Raising a lower bound with batches of operators: 6 electrons in 5 orbitals of cytosine

Cytosine (C₄H₅N₃O, SMILES Nc1cc[nH]c(=O)n1, with its heavy atoms numbered from the left). Bond lengths in Å: C3–C4 1.36; C3–H11 1.08. We keep 6 electrons in 5 localized RHF/6-31G orbitals, and freeze the other 52. Filled in the mean field: 1 = σ(C3–H11), 2 = p(N5), 3 = π(C3–C4). Empty: 4 = π*(C3–C4), 5 = σ*(C3–H11).

Let a_p and b_p remove an up and a down electron from orbital p, and E_pq = a_p†a_q + b_p†b_q. Then H = Σ h_pq E_pq + ½ Σ (pq|rs) (E_pq E_rs − δ_qr E_ps) is defined by these rounded integrals, with h_pq = h_qp and (pq|rs) = (qp|rs) = (rs|pq). Any others are set to zero. That can drop small repulsion integrals, apart from their mean field, which we add to h. With that and the rounding, this H is only a model of the active space. Energies are in millihartree.
h11 = −2544, h22 = −1964, h33 = −2149, h44 = −1809, h55 = −1631, h15 = −207, h23 = −66, h24 = 51, h34 = −115
(11|11) = 690, (11|22) = 185, (11|33) = 394, (11|44) = 342, (11|55) = 648, (22|22) = 571, (22|33) = 258, (22|44) = 349, (22|55) = 187, (33|33) = 437, (33|44) = 416, (33|55) = 390, (44|44) = 479, (44|55) = 341, (55|55) = 659
(13|13) = 23, (14|14) = 17, (15|15) = 159, (23|23) = 12, (24|24) = 58, (34|34) = 109, (35|35) = 15, (45|45) = 12
(11|15) = 7, (11|23) = −17, (11|24) = −42, (11|34) = 100, (22|15) = 27, (22|23) = 12, (22|24) = 95, (22|34) = −55, (33|15) = 82, (33|23) = 4, (33|24) = −49, (33|34) = 35, (44|15) = 70, (44|23) = 26, (44|24) = −39, (44|34) = −42, (55|15) = −9, (55|23) = −16, (55|24) = −41, (55|34) = 98
(12|13) = −4, (12|14) = −4, (12|35) = −3, (12|45) = −3, (13|14) = 19, (13|25) = −3, (13|35) = 16, (13|45) = 14, (14|25) = −2, (14|35) = 14, (14|45) = 13, (15|23) = −5, (15|24) = −10, (15|34) = 33, (23|24) = −9, (23|34) = −31, (24|34) = 4, (25|35) = −2, (25|45) = −2, (35|45) = 13

E₀ is the lowest energy of this finite-basis H for N↑ = 3 up and N↓ = 3 down electrons. Write u_p = a_p†a_p and d_p = b_p†b_p for the occupations. ⟨H⟩ is linear in the moments, the expectation values of normal-ordered products, which make up the reduced density matrices (RDMs). As H is real, we can take the state to be real, so that a product and its adjoint have the same moment. We also average every state over exchanging up and down, so that ⟨d1⟩ = ⟨u1⟩ and so on. Minimizing ⟨H⟩ over all values of the moments that meet a chosen set of necessary conditions is a semidefinite program, and gives a lower bound (the variational 2-RDM method, or bootstrap).

The N-representability conditions that we impose are:
- Sum rules: ⟨(N↑ − 3)X⟩ = ⟨(N↓ − 3)X⟩ = 0, where X is 1, a_p†a_q or b_p†b_q.
- Box bounds: a product of occupations has a moment between 0 and 1, and any other moment is within ±0.5.
- ⟨A†A⟩ ≥ 0 for each single operator A that is a product of one or two creators or annihilators.
- The square O†O has ⟨O†O⟩ ≥ 0 for every real combination O of the operators in a chosen basis, so that their moment matrix ⟨A†B⟩ is positive semidefinite. It has a block for each way of changing N↑ and N↓, up to exchanging them: a†a (with b†b and 1), a†b, aa, ba, a†a†, a†b†, a and a†. Complete blocks give the P (pair), Q (hole pair) and G (particle–hole) conditions.

This H is small enough to diagonalize, so we do that first. To make a trial state, we take the main kets of the exact lowest state, and optimize and round their amplitudes. This trial state, which we don't normalize, gives an upper bound. In its kets, pq creates the singlet pair a_p†b_q† + a_q†b_p†, and pp creates a_p†b_p†.
ψ = 200|11 22 33⟩ − 27|11 22 44⟩ − 17|22 33 55⟩ − 9|11 33 44⟩ − 4|11 22 34⟩ + 3|13 22 45⟩ + 3|22 44 55⟩ − 2|22 33 44⟩ − |11 22 55⟩ − |15 22 34⟩ + |15 24 33⟩
Its energy is U ≈ −8371.583, and its correlation energy, counted from its first ket, is 34. The orbitals hold 1.98, 2.00, 1.96, 0.04 and 0.02 electrons. By the gap we mean U minus the lower bound, and by a gain or loss a rise or fall of the lower bound. We also solve with complete blocks beforehand, and use that bound and E₀ to judge our progress and decide when to stop.

We start from the 109 operators that come nearest to annihilating ψ, and add 7 by a quick search that, after each solve, takes the candidate with the highest estimated gain per operator. That gives this basis:
Block a†a: all but the constant, u1, u2, u3, a4†a1, a4†a2, a4†a3, a5†a3, d1, d2, d3, b4†b1, b4†b3, b5†b1, b5†b2 and b5†b3
Block a†b: all but a4†b1, a4†b2, a4†b3, a5†b1, a5†b2 and a5†b3
Block aa: all but a2a1, a3a1 and a3a2
Block ba: all but b2a1, b1a2, b2a2, b3a2, b1a3 and b2a3
Block a†a†: all but a4†a5†
Block a†b†: all but a4†b5†, a5†b4† and a5†b5†
Block a: a4, a5
Block a†: a1†, a2†, a3†
The bound is then −8394.70.

For a large molecule, one solve for each operator is too slow, so here we add batches of up to 6. A candidate is an operator or small group that would give its block a negative eigenvalue at the minimizer, and its square is that of the lowest eigenvector. In each round we shortlist up to 80 candidates, by cheap estimates that use ψ. Choices are made before rounding, and ties or very near ties are broken arbitrarily. Gains, losses and computed bounds follow from the rounded gaps, so a very small gain or loss shows as zero. Moments, matrix entries, weights and other diagnostics are each rounded from unrounded values, so they can disagree in the last digits, or show as zero when small. Numbers are computed in floating point unless they are called proved. Proved bounds are rounded outwards, and the windows between them come from the printed numbers, as do percentages. By the minimizer we mean the optimal moments, taken near their analytic centre if they aren't unique.

If a square averages to −v at the minimizer, forcing it up to zero should raise the bound by about kv²/2, where k is its stiffness. A new operator often gains more than that, since it allows other squares too. One extra solve gives the stiffness of every square: 1/k = gᵀ(∇²Φ)⁻¹g, where g is the gradient of that average with respect to the independent moments, and Φ = −μ Σ log det is the interior-point solver's barrier, summed over the blocks and scalar inequalities, at the central path's point with μ = gap/200.

Candidates can overlap, if they push the minimizer the same way. With C_ij = g_iᵀ(∇²Φ)⁻¹g_j, the overlap of two is C_ij/√(C_ii C_jj), and a batch's joint estimate is the maximum of w·v − wᵀCw/2 over weights w ≥ 0. We fill batches in several ways: by violation per operator, by estimate per operator, by whatever adds most to the joint estimate per operator, and by estimate within each of the two most promising blocks, if that gives a full batch that is new. We then solve again for each batch and keep the best. The gains of single candidates and pairs are shown only for comparison, and the pairs are mostly those with the lowest and highest overlaps.

The dual solution is a certificate: it writes ⟨H⟩ as the bound plus nonnegative terms, such as weighted squares. A term's slack is its value in ψ, so the slacks add up to the gap and show where the bound, or ψ, falls short. In a tight certificate, an operator's square can therefore have a large weight only if the operator nearly annihilates ψ. A certificate's split into squares isn't unique, so squares that we quote in different places can come from different splits.

Round 1. The gap is 23.12.
Slack in each block or other part of the certificate, leaving out any that rounds to zero: a†a 10.1, a†b 2.9, ba 6.3, a†a† 0.3, a†b† 3.5.
Terms with most slack, taking at most one from each block: the square of b1†b5 + 0.47 a3†a4 + 0.35 b3†b4 − 0.27 a1†a5 + … with weight 400 has 8; the square of b4a5 + 0.73 b5a4 + 0.36 b3a5 + 0.17 b3a1 + … with weight 223 has 5.
The off-diagonal moments that lower the minimizer's energy most, relative to ψ, are ⟨a1†b3†b4a5⟩ = −0.10 (−0.02 in ψ; coefficient 132 in ⟨H⟩, counting every term with this moment), ⟨a3†b3†b4a4⟩ = −0.17 (−0.13 in ψ; coefficient 218 in ⟨H⟩) and ⟨a1†b1†b5a5⟩ = −0.109 (−0.084 in ψ; coefficient 318 in ⟨H⟩).
The candidates in any of the batches:
add | lowest eigenvector of the enlarged matrix | eigenvalue −v | eigenvector's square in ψ | k | kv²/2 | gain
u3 | 0.8 b1†b5 + 0.4 a3†a4 + 0.3 b3†b4 + 0.03 u3 + … | −0.0010 | 0.013 | 190000 | 0.10 | 0.36
a4†a1 | 0.6 a3†a5 − 0.6 b3†b5 + 0.4 b2†b5 − 0.1 a4†a1 + … | −0.015 | 0.017 | 8300 | 0.93 | 1.66
a4†a3 | 0.6 b1†b5 + 0.6 b3†b4 + 0.4 a1†a5 + 0.2 a4†a3 + … | −0.033 | 0.019 | 12000 | 6.5 | 8.26
b4†b1 | 0.7 b3†b5 − 0.5 a3†a5 + 0.4 a2†a5 − 0.1 b4†b1 + … | −0.015 | 0.017 | 8700 | 1.0 | 1.62
b4†b3 | 0.6 b1†b5 + 0.6 a3†a4 + 0.4 a1†a5 + 0.2 b4†b3 + … | −0.033 | 0.022 | 5900 | 3.2 | 5.03
b5†b1 | 0.5 b3†b4 + 0.5 a3†a4 + 0.5 a1†a5 + 0.2 b5†b1 + … | −0.013 | 0.034 | 21000 | 1.8 | 2.01
b5†b3 | 0.7 b1†b4 − 0.5 a1†a4 + 0.4 a2†a5 − 0.1 b5†b3 + … | −0.014 | 0.017 | 6500 | 0.64 | 0.83
b2a1 | 0.7 b4a5 + 0.6 b5a4 + 0.1 b3a1 − 0.07 b2a1 + … | −0.0052 | 0.017 | 17000 | 0.23 | 0.62
b1a2 | 0.8 b4a5 + 0.6 b5a4 + 0.1 b3a1 − 0.07 b1a2 + … | −0.0053 | 0.017 | 13000 | 0.18 | 0.41
b2a2 | b4a4 + 0.2 b3a3 − 0.1 b4a3 + 0.08 b2a2 + … | −0.0061 | 0.0030 | 51000 | 0.95 | 1.66
b3a2 | 0.9 b5a5 + 0.5 b4a4 + 0.1 b1a1 − 0.06 b3a2 + … | −0.0030 | 0.0043 | 19000 | 0.09 | 0.36
b1a3 | 0.7 b5a4 + 0.7 b4a5 + 0.1 b3a1 + 0.1 b1a3 + … | −0.016 | 0.022 | 43000 | 5.5 | 2.50
b2a3 | 0.9 b5a5 + 0.5 b4a4 + 0.1 b1a1 − 0.06 b2a3 + … | −0.0030 | 0.0043 | 19000 | 0.09 | 0.36
a4†b5† | 0.7 a3†b1† + 0.6 a1†b3† − 0.3 a1†b2† + 0.1 a4†b5† + … | −0.015 | 0.015 | 9100 | 1.0 | 1.37
a4†b5†, a5†b4† | 0.6 a1†b3† + 0.6 a3†b1† − 0.3 a1†b2† − 0.3 a2†b1† + … | −0.035 | 0.028 | 2700 | 1.7 | 3.34
a5†b4† | 0.7 a1†b3† + 0.6 a3†b1† − 0.3 a2†b1† + 0.1 a5†b4† + … | −0.015 | 0.015 | 9100 | 1.0 | 1.37
a5†b5† | 0.8 a1†b1† − 0.3 a2†b3† − 0.3 a3†b2† + 0.1 a5†b5† + … | −0.017 | 0.0033 | 5300 | 0.77 | 3.28
Some pairs of them:
one | other | overlap | gain from both
b4†b3 | b3a2 | 0.04 | 5.23
b1a2 | b2a3 | −0.64 | 1.01
b3a2 | b2a3 | 1.00 | 0.49
a4†b5† | a5†b4† | 1.00 | 3.34
The batches:
filled by | candidates | sum of estimates | joint estimate | gain
most violated | b4†b3; a4†a3; a4†b5†, a5†b4†; a5†b5†; b1a3 | 17.67 | 12 | 17.37
highest estimates | a4†a3; b1a3; b4†b3; b5†b1; a4†b5†; a5†b4† | 19.0 | 11 | 13.61
best joint estimate | a4†a3; b1a3; u3; a5†b5†; b2a1; b2a2 | 14.05 | 17 | 14.27
block a†a only | a4†a3; b4†b3; b5†b1; b4†b1; a4†a1; b5†b3 | 14.07 | 7.1 | 14.23
block ba only | b1a3; b2a2; b2a1; b1a2; b3a2; b2a3 | 7.04 | 6.6 | 5.31
We keep a4†a3, b4†b3, b1a3, a4†b5†, a5†b4† and a5†b5†. To see why b3†b4 and a4†a3 go together, note that b3†b4|11 22 44⟩ = a4†a3|11 22 33⟩. These kets have amplitudes −27 and 200 in ψ, so they cancel in b3†b4 + 0.14 a4†a3. Its square averages to 0.00085 in ψ, against 0.019 for b3†b4 alone. The new certificate has a4†a3 in the square of b1†b5 + 0.64 b3†b4 − 0.35 a2†a4 + 0.11 a4†a3 + …, with weight 262, and its cross terms with a4†a3 supply 58 of the coefficient 132 of ⟨a1†b3†b4a5⟩ in ⟨H⟩.

Round 2. The gap is 5.75.
Slack by part: single operators 0.2, a†a 1.5, a†b 1.4, ba 0.7, a†a† 0.1, a†b† 1.9.
Terms with most slack: the square of a4†b5 + 0.3 a1†b3 + 0.29 a3†b1 + 0.24 a2†b5 + … with weight 140 has 1.1; the square of a1†b3† + a3†b1† − 0.29 a1†b2† − 0.29 a2†b1† + … with weight 136 has 0.9; the square of b1†b5 + 0.26 a3†a4 + 0.19 b3†b4 − 0.16 a2†a4 + … with weight 569 has 0.6.
The candidates in any of the batches:
add | eigenvector | −v | in ψ | k | kv²/2 | gain
1 | 0.7 b3†b4 + 0.6 a3†a4 + 0.3 b1†b5 + 0.04 + … | −0.0011 | 0.00056 | 310000 | 0.19 | 0.27
u1, u2, b5†b1 | 0.5 a1†a5 + 0.4 b3†b4 + 0.4 a3†a4 + 0.3 u1 + … | −0.0034 | 0.0013 | 140000 | 0.81 | 1.30
a4†a2 | 0.7 b1†b5 − 0.7 b2†b4 + 0.2 b3†b4 − 0.06 a4†a2 + … | −0.0017 | 0.0012 | 86000 | 0.12 | 0.22
d1 | 0.7 b3†b4 + 0.6 a3†a4 + 0.3 b1†b5 + 0.04 d1 + … | −0.0012 | 0.00061 | 300000 | 0.22 | 0.31
d3 | 0.7 b3†b4 + 0.6 a3†a4 + 0.3 b1†b5 + 0.03 d3 + … | −0.0010 | 0.00060 | 320000 | 0.16 | 0.27
b5†b1 | 0.7 a1†a5 − 0.6 a2†a4 + 0.3 b1†b5 + 0.08 b5†b1 + … | −0.0019 | 0.0013 | 110000 | 0.20 | 0.45
a4†b3, a5†b1 | 0.7 a1†b5 + 0.7 a3†b4 − 0.1 a4†b3 − 0.1 a4†b4 + … | −0.017 | 0.0029 | 7900 | 1.1 | 1.43
b2a2 | 0.9 b4a4 − 0.2 b4a3 − 0.2 b3a4 + 0.06 b2a2 + … | −0.0029 | 0.00084 | 150000 | 0.63 | 0.65
Some pairs of them:
one | other | overlap | gain from both
1 | d1 | 1.00 | 1.14
1 | d3 | 0.99 | 0.70
u1, u2, b5†b1 | a4†b3, a5†b1 | −0.32 | 3.46
b5†b1 | a4†b3, a5†b1 | −0.26 | 2.53
The batches:
filled by | candidates | sum of estimates | joint estimate | gain
most violated | a4†b3, a5†b1; b2a2; b5†b1; a4†a2; d1 | 2.27 | 2.5 | 3.22
highest estimates | b2a2; a4†b3, a5†b1; u1, u2, b5†b1 | 2.54 | 3.3 | 3.67
best joint estimate | b2a2; a4†b3, a5†b1; u1, u2, b5†b1 | 2.54 | 3.3 | 3.67
block a†a only | u1, u2, b5†b1; d1; 1; d3 | 1.38 | 0.85 | 1.74
We keep u1, u2, b5†b1, a4†b3, a5†b1 and b2a2. Note that u1|11 22 33⟩ = u2|11 22 33⟩. So this ket of ψ is annihilated by u1 − u2. Its square averages to 0.010 in ψ, against 1.0 for u1 alone. The new certificate has u2 in the square of b3†b4 + 0.58 b1†b5 + 0.54 a1†a5 + 0.53 u1 − 0.5 u2 + …, with weight 274.

Round 3. The gap is 2.083.
Slack by part: box bounds 0.02, single operators 0.10, a†a 1.09, a†b 0.12, aa 0.02, ba 0.18, a†a† 0.08, a†b† 0.47.
Terms with most slack: the square of a4†a5 + b4†b5 − 0.67 a1†a3 − 0.67 b1†b3 + … with weight 40 has 0.6; the square of a1†b5† − a5†b1† + 0.06 a3†b4† − 0.06 a4†b3† + … with weight 258 has 0.15.
Off the diagonal, the energy is lowered most by ⟨a1†b1†b5a5⟩ = −0.089 (−0.084 in ψ; coefficient 318 in ⟨H⟩), ⟨a1†b3†b4a5⟩ = −0.030 (−0.020 in ψ; coefficient 132 in ⟨H⟩), ⟨d3a1†a5⟩ = −0.0025 (0.0001 in ψ; coefficient 328 in ⟨H⟩) and ⟨a3†b3†b4a4⟩ = −0.136 (−0.132 in ψ; coefficient 218 in ⟨H⟩).
The candidates in any of the batches:
add | eigenvector | −v | in ψ | k | kv²/2 | gain
1 | 0.5 u1 − 0.4 b1†b5 + 0.3 u5 − 0.5 + … | −0.00035 | 0.00017 | 3300000 | 0.20 | 0.442
u3 | 0.5 u1 − 0.4 b1†b5 + 0.4 u5 − 0.3 u3 + … | −0.00068 | 0.00039 | 870000 | 0.20 | 0.442
u3, d1 | 0.4 d1 − 0.4 u3 + 0.4 u5 + 0.3 d5 + … | −0.0012 | 0.00027 | 530000 | 0.38 | 0.544
a4†a2 | 0.7 b2†b4 − 0.4 b3†b4 − 0.3 u1 + 0.04 a4†a2 + … | −0.00011 | 0.00039 | 820000 | 0.005 | 0.025
d1 | 0.6 a2†a4 − 0.4 d5 − 0.3 a3†a4 − 0.2 d1 + … | −0.000043 | 0.00035 | 1900000 | 0.002 | 0.017
d2 | 0.6 u2 − 0.5 d2 + 0.3 u4 − 0.3 a2†a4 + … | −0.00015 | 0.00010 | 570000 | 0.006 | 0.025
d3 | 0.6 u1 − 0.4 d3 + 0.3 d5 + 0.3 u5 + … | −0.0011 | 0.00029 | 560000 | 0.34 | 0.550
b5†b3 | 0.6 a1†a4 − 0.5 a2†a5 − 0.4 b2†b5 + 0.021 b5†b3 + … | −0.00015 | 0.00080 | 140000 | 0.002 | 0.002
a4†b2 | 0.8 a2†b4 − 0.6 a1†b5 − 0.2 a3†b4 − 0.04 a4†b2 + … | −0.00055 | 0.00024 | 110000 | 0.017 | 0.055
b3a2 | 0.7 b4a4 + 0.7 b5a5 − 0.1 b5a1 − 0.008 b3a2 + … | −0.000065 | 0.00021 | 2600000 | 0.005 | 0.013
Some pairs of them:
one | other | overlap | gain from both
1 | u3 | 0.95 | 0.442
1 | d2 | −0.19 | 0.457
u3, d1 | d3 | 0.88 | 0.561
d3 | b5†b3 | 0.19 | 0.557
The batches:
filled by | candidates | sum of estimates | joint estimate | gain
most violated | d3; u3; a4†b2; 1; b5†b3; d2 | 0.765 | 0.36 | 0.588
highest estimates | d3; 1; u3; a4†b2; d2; b3a2 | 0.768 | 0.36 | 0.584
best joint estimate | d3; u3, d1; d2; a4†b2; b3a2 | 0.748 | 0.42 | 0.584
block a†a only | d3; 1; u3; d2; a4†a2; d1 | 0.753 | 0.34 | 0.561
We keep the constant, u3, d2, d3, b5†b3 and a4†b2. Note that d2|11 22 33⟩ = |11 22 33⟩. So this ket of ψ is annihilated by d2 − 1. Its square averages to 0.002 in ψ, against 1.0 for d2 alone. The new certificate has d2 in the square of d2 + 0.79 d4 + 0.18 a2†a4 − 2.03 + …, with weight 464, and its cross terms with d2 supply 167 of the coefficient 380 of ⟨d2a2†a4⟩ in ⟨H⟩.

With 18 operators added, the bound is −8373.078 and the gap is 1.495. We stop here, because little is left to gain in this way.

To judge what completing one block would gain, we can add up kv²/2 over the negative eigenvectors that it would have at the last minimizer:
block | lowest eigenvalue | Σ kv²/2 | gain
a†a | −0.00039 | 0.013 | 0.032
a†b | 0 | 0 | 0.000
aa | 0 | 0 | 0.000
ba | −0.000047 | 0.001 | 0.004
a†a† | 0 | 0 | 0.000
Completing every block, which gives all of P, Q and G, would leave a gap of 1.460. Adding the T1 and T2 conditions as well, ⟨O†O + OO†⟩ ≥ 0 for every cubic O, would leave 0.220.

Call an orbital full if it holds over 1.5 electrons in ψ, empty if under 0.5, and otherwise half-full. This is what the bound loses when a whole class of operators is taken out of the basis, leaving aside the constant and any linear operators:
takes electrons from | puts them into | operators | loss
full | full | 26 | 2.41
empty | full | 18 | 65.7
full | empty | 10 | 65.1
empty | empty | 12 | 2.14
empty, full | – | 18 | 0.044
empty, empty | – | 5 | 0.764
full, full | – | 5 | 0.764
– | full, full | 12 | 4.25
– | empty, full | 18 | 0.613
– | empty, empty | 4 | 3.25

The sum-of-squares certificate for the conditions that we chose, rounded to rational numbers and verified in exact arithmetic, proves E₀ ≥ −8373.079. These are some of its main squares:
weight | operator | slack
579 | a1†a5 + 0.48 b1†b5 − 0.28 a2†a4 − 0.27 u1 + … | 0.12
467 | a3†b4 + 0.16 a2†b4 − 0.14 a1†b1 − 0.13 a4†b3 + … | 0.04
460 | d2 + 0.8 d4 + 0.75 d3 − 2.02 + … | 0.12
402 | u1 + 0.94 u5 + 0.29 b3†b4 − 0.98 + … | 0.10
372 | b1†b5 − 0.18 a2†a4 + 0.17 b2†b4 + 0.17 b3†b4 + … | 0.04
265 | a1†b1† + 0.22 a3†b3† + 0.09 a5†b5† − 0.08 a2†b3† + … | 0.04
Since a1†a5 takes an electron from the nearly empty σ*(C3–H11), it nearly annihilates ψ, and its square averages to only 0.0077 there.

With the trial state, we have proved −8373.079 ≤ E₀ ≤ −8371.583, a window of 1.496, or 4.4% of ψ's correlation energy. Our earlier diagonalization gave E₀ ≈ −8371.797, so the lower bound is off by 1.282 and the upper by 0.214.